NO¹⁴⁺ at a bond length of 0.8: a lower bound from the local energy, built term by term

An electron moves around two fixed nuclei on the z axis: A, of charge 8, at z = −0.4, and B, of charge 7, at z = 0.4. Its distances are a from A and b from B. E is the ground-state energy. In atomic units, without the constant Coulomb energy between A and B,
  H = −∇²/2 + V, with V = −8/a − 7/b.
A large variational calculation gives E ≈ −40.8535 (computed), and the continuum starts at 0. The task is to prove a lower bound without a basis set.

Use the prolate spheroidal coordinates λ = 5(a + b)/4 and μ = 5(a − b)/4, and let p = λ² − μ², so that λ ≥ 1, −1 ≤ μ ≤ 1 and V = 5μ/(2p) − 75λ/(2p). The lowest state is unique and has no nodes, so it is a function of λ and μ. With Δ = ∇²,
  |∇λ|² = 25(λ² − 1)/(4p), |∇μ|² = 25(1 − μ²)/(4p), ∇λ·∇μ = 0, Δλ = 25λ/(2p), Δμ = −25μ/(2p).

The local energy of φ = exp(−S) is
  W = Hφ/φ = V + ΔS/2 − |∇S|²/2.
For any state ψ of this form, integration by parts gives ⟨ψ|H − W|ψ⟩ = ∫|∇ψ − ψ∇φ/φ|²/2 ≥ 0, so E ≥ inf W (Barta's inequality). Here S must be finite inside the region. It may have cusps, but no kink across a surface, which would add a delta function to W. W is concave in the coefficients of S, so optimizing them is a convex problem with one constraint for each configuration, and only a few constraints are active. Adding a multiple of f to S changes W at the rate Δf/2 − ∇S·∇f. It can raise the best bound by at most its coefficient times the sum of these rates, weighted by the active constraints' Lagrange multipliers. Limits are for ε → 0⁺. Where W diverges, the constraint is that its leading coefficient is not negative, and the rates are those of that coefficient. The rates use the printed coefficients. Multipliers and optimized values are only computed. The multipliers add up to 1, apart from those where W diverges, and negligible ones are left out. “Proved” means that W ≥ the bound, with its denominators cleared, was verified rigorously for all configurations by Bernstein subdivision. Proved bounds are rounded down, and the gaps and their percentages come from the bounds and E as printed.

Start with S = αλ + βμ, for which
  W = −25α²(λ² − 1)/(8p) − 25β²(1 − μ²)/(8p) + 25(α − 6)λ/(4p) + 5(2 − 5β)μ/(4p).
With β = 0.4 and α = 6, E ≥ −113 is proved, which leaves a gap of 72 to the computed E.
At the optimum, the active constraints are:
  (1) λ = 1.5, μ = 1 (on the axis, 0.20 from B): W = −25α²/8 + 15α/2 − 5β − 43, multiplier 1
  (2) λ = 1, μ = ε − 1 (at A): εW → 25α/8 + 25β/8 − 20, multiplier 5.6
  (3) λ = 1 + ε, μ = 1 (at B): εW → 25α/8 − 25β/8 − 35/2, multiplier 4
Constraint (1) lies on μ = 1, where
  W = −25α²/8 + 5(2 − 5β)/(4(λ² − 1)) + 25(α − 6)λ/(4(λ² − 1)).

Each new term comes from a scan of simple ones, with constants sized from the variational wave function. Every candidate in turn is added, with all the coefficients roughly optimized, and one is picked by how much of the gap it closes, with a penalty for a long Δf. The other candidates shown are sampled afterwards, favouring those that gain, but leaving out any that beat it or nearly tie. Pairs of the candidates shown are tried too, though some may be skipped. A pair is kept only if it looks clearly better than those tried that include the term picked and have no tiny coefficient. The search also tries dropping a term that it added earlier, or changing any constant in it. These tries are reported only when they are adopted.

Round 1. About 25 candidates are tried for a term γf, including these:
  f = ln(3 − μ), Δf = (50μ/(3 − μ) − 25(1 − μ²)/(3 − μ)²)/(4p).
  f = ln(0.5 + λ + μ), Δf = (50(λ − μ)/(0.5 + λ + μ) + 25(μ² − λ²)/(0.5 + λ + μ)²)/(4p).
  f = λ², Δf = 25(3λ² − 1)/(2p). It makes ε²W → −25γ²/2 at λ = 1/ε + 1, μ = 0, so γ = 0.
  f = μ⁴, Δf = 25(3μ² − 5μ⁴)/p.
  f = 1/(2 + μ), Δf = (50μ/(2 + μ)² + 50(1 − μ²)/(2 + μ)³)/(4p).
  f = μ²/λ, Δf = 25(1/λ − μ²/λ³ − 3μ²/λ)/(2p).
  f = μ³, Δf = 75(μ − 2μ³)/(2p).
With all the coefficients optimized again:
  f | rates at (1), (2), (3) | weighted sum | best γ | bound
  ln(3 − μ) | 2.5, −0.78, 1.6 | 4.5 | 24 | −43
  ln(0.5 + λ + μ) | −12, 13, 0 | 61 | no gain (meaning under about 1% of what is left to gain)
  μ⁴ | −20, −13, −13 | −140 | −0.74 | −50
  1/(2 + μ) | 0.56, −3.1, 0.35 | −15 | −6.4 | −54
  μ²/λ | 8.5, −9.4, −9.4 | −82 | −1.7 | −48
  μ³ | −15, 9.38, −9.38 | 0.008 | no gain
Keep ln(3 − μ), so that S = αλ + βμ + γ ln(3 − μ).
With γ = 24, β = 9.2 and α = 3.4, E ≥ −43 is proved, which leaves a gap of 2.1.
At the optimum, the active constraints are:
  (1) λ = 1.158, μ = −0.86 (0.12 from A): multiplier 0.86
  (2) λ = 1.159, μ = 0.87 (0.12 from B): multiplier 0.14

Round 2. About 25 candidates are tried for a term δf, including these:
  f = μ³.
  f = μ²/(0.5 + μ²), Δf = 25(1 − 9μ² + 2μ⁴)/((1 + 2μ²)³(λ² − μ²)).
  f = ln(1.5 − μ), Δf = (50μ/(1.5 − μ) − 25(1 − μ²)/(1.5 − μ)²)/(4p).
  f = λ². It makes ε²W → −25δ²/2 at λ = 1/ε + 1, μ = 0, so δ = 0.
  f = ln(λ² + μ²), Δf = 25(2 + λ² + μ²)/(2(λ² + μ²)²).
  f = ln(λ), Δf = 25(1/λ² + 1)/(4p).
  f = μ²/λ.
With all the coefficients optimized again:
  f | rates at (1), (2) | weighted sum | best δ | bound
  μ³ | −5.1, −2.1 | −4.7 | −0.044 | −42.73
  μ²/(0.5 + μ²) | −1.7, −3.3 | −1.9 | −0.79 | −41.52
  ln(1.5 − μ) | −0.61, 3.0 | −0.10 | no gain
  ln(λ² + μ²) | −0.85, −3.5 | −1.2 | −0.28 | −42.62
  ln(λ) | −1.3, −1.4 | −1.3 | −0.18 | −42.66
  μ²/λ | 2.7, −1.8 | 2.1 | 0.11 | −42.66
Keep μ²/(0.5 + μ²), so that S = αλ + βμ + γ ln(3 − μ) + δμ²/(0.5 + μ²).
With δ = −0.8, γ = 20, β = 7.8 and α = 3.3, E ≥ −41.56 is proved, which leaves a gap of 0.71.
At the optimum, the active constraints are:
  (1) λ = 1.162, μ = −0.88 (0.11 from A): multiplier 0.81
  (2) λ = 1.165, μ = −0.26 (0.36 from A): multiplier 0.17
  (3) λ = 1.164, μ = 0.92 (0.098 from B): multiplier 0.02

Round 3. About 25 candidates are tried for a term ηf, including these:
  f = ln(λ).
  f = ln(0.5 + λ), Δf = (50λ/(0.5 + λ) − 25(λ² − 1)/(0.5 + λ)²)/(4p).
  f = 1/λ, Δf = −25/(2λ³p).
  f = ln(λ² + μ²).
  f = μ²/λ.
  f = λμ², Δf = 25(λ − 2λμ²)/(2p).
  f = μ⁴.
With all the coefficients optimized again:
  f | rates at (1), (2), (3) | weighted sum | best η | bound
  ln(λ) | −1.3, −0.70, −1.7 | −1.2 | −0.19 | −41.29
  ln(0.5 + λ) | −0.65, −0.35, −0.84 | −0.60 | −0.41 | −41.27
  1/λ | 2.4, 1.1, 2.8 | 2.2 | 0.11 | −41.31
  ln(λ² + μ²) | −1.8, 5.0, −6.3 | −0.73 | −0.031 | −41.51
  μ²/λ | 0.90, 8.1, −7.2 | 2.0 | 0.078 | −41.42
  λμ² | −1.2, 11, −13 | 0.64 | no gain
  μ⁴ | 5.9, 2.5, −13 | 4.9 | 0.051 | −41.31
Keep ln(0.5 + λ), so that S = αλ + βμ + γ ln(3 − μ) + δμ²/(0.5 + μ²) + η ln(0.5 + λ).
With η = −0.4, δ = −0.79, γ = 20, β = 7.8 and α = 3.561, E ≥ −41.29 is proved, which leaves a gap of 0.44.
At the optimum, the active constraints are:
  (1) λ = 1.294, μ = −0.88 (0.17 from A): multiplier 0.58
  (2) λ = 1.294, μ = −0.26 (0.41 from A): multiplier 0.21
  (3) λ = 1, μ = −0.88 (between A and B, 0.048 from A): multiplier 0.18
  (4) λ = 1.3, μ = 0.92 (0.15 from B): multiplier 0.03

Round 4. Try other constants in the term μ²/(0.5 + μ²), written as μ²/(k + μ²):
  k = 0.1: −42.39
  k = 0.2: −41.99
  k = 1: −41.17
  k = 3: −41.74
Keep k = 1, so that S = αλ + βμ + γ ln(3 − μ) + δμ²/(1 + μ²) + η ln(0.5 + λ).
With η = −0.41, δ = −1.3, γ = 17, β = 6.713 and α = 3.562, E ≥ −41.18 is proved, which leaves a gap of 0.33.
At the optimum, the active constraints are:
  (1) λ = 1.293, μ = −0.64 (0.26 from A): multiplier 0.73
  (2) λ = 1.296, μ = −0.95 (0.14 from A): multiplier 0.17
  (3) λ = 1, μ = −0.95 (between A and B, 0.020 from A): multiplier 0.08
  (4) λ = 1.3, μ = 0.95 (0.14 from B): multiplier 0.02
Constraint (3) lies on λ = 1, where
  W = 25δ/(4(1 + μ²)) − 25δμ²/(2(1 + μ²)(1 − μ²)) − 125δμ²/(4(1 + μ²)²) + 25δμ⁴/(2(1 + μ²)²(1 − μ²)) + 25δμ⁴/(1 + μ²)³ + 25(3α + 2η − 18)/(12(1 − μ²)) + 5(2 − 5β)μ/(4(1 − μ²)) + 25γμ/(4(1 − μ²)(3 − μ)) − 25γ/(8(3 − μ)²) − 25(β + 2δμ/(1 + μ²) − 2δμ³/(1 + μ²)² − γ/(3 − μ))²/8.

Round 5. About 18 candidates are tried for a term ζf, including these:
  f = ln(0.2 + λ + μ), Δf = (50(λ − μ)/(0.2 + λ + μ) + 25(μ² − λ²)/(0.2 + λ + μ)²)/(4p).
  f = μ²/(0.2 + μ²), Δf = (50(1 − 3μ²)/(0.2 + μ²) + 50(7μ⁴ − 5μ²)/(0.2 + μ²)² + 200(μ⁴ − μ⁶)/(0.2 + μ²)³)/(4p).
  f = μ⁴.
  f = ln(0.5 + λ + μ).
Two more from the sample are left out, because their weighted sums of rates are unreliable.
With all the coefficients optimized again:
  f | rates at (1), (2), (3), (4) | weighted sum | best ζ | bound
  ln(0.2 + λ + μ) | −16, −15, 370, −6.1 | 15 | no gain
  μ²/(0.2 + μ²) | 0.96, −1.9, −15, −2.1 | −0.86 | −0.16 | −41.05
  μ⁴ | 13, −14, −110, −16 | −2.0 | no gain
  ln(0.5 + λ + μ) | −11, −7.4, 180, −5.4 | 5.0 | no gain
Keep μ²/(0.2 + μ²), so that S = αλ + βμ + γ ln(3 − μ) + δμ²/(1 + μ²) + η ln(0.5 + λ) + ζμ²/(0.2 + μ²).
With ζ = −0.16, η = −0.41, δ = −1.15, γ = 17.1, β = 6.778 and α = 3.555, E ≥ −41.056 is proved, which leaves a gap of 0.20.

In all, S = 3.555λ + 6.778μ + 17.1 ln(3 − μ) − 1.15μ²/(1 + μ²) − 0.41 ln(0.5 + λ) − 0.16μ²/(0.2 + μ²)
gives E ≥ −41.056. The gap is 0.28% of the first one, and 0.50% of the binding energy. Optimized, all the terms give −41.05, and leaving out one that was added earlier would give:
  without ln(3 − μ): −47.4
  without μ²/(1 + μ²): −41.99
  without ln(0.5 + λ): −41.30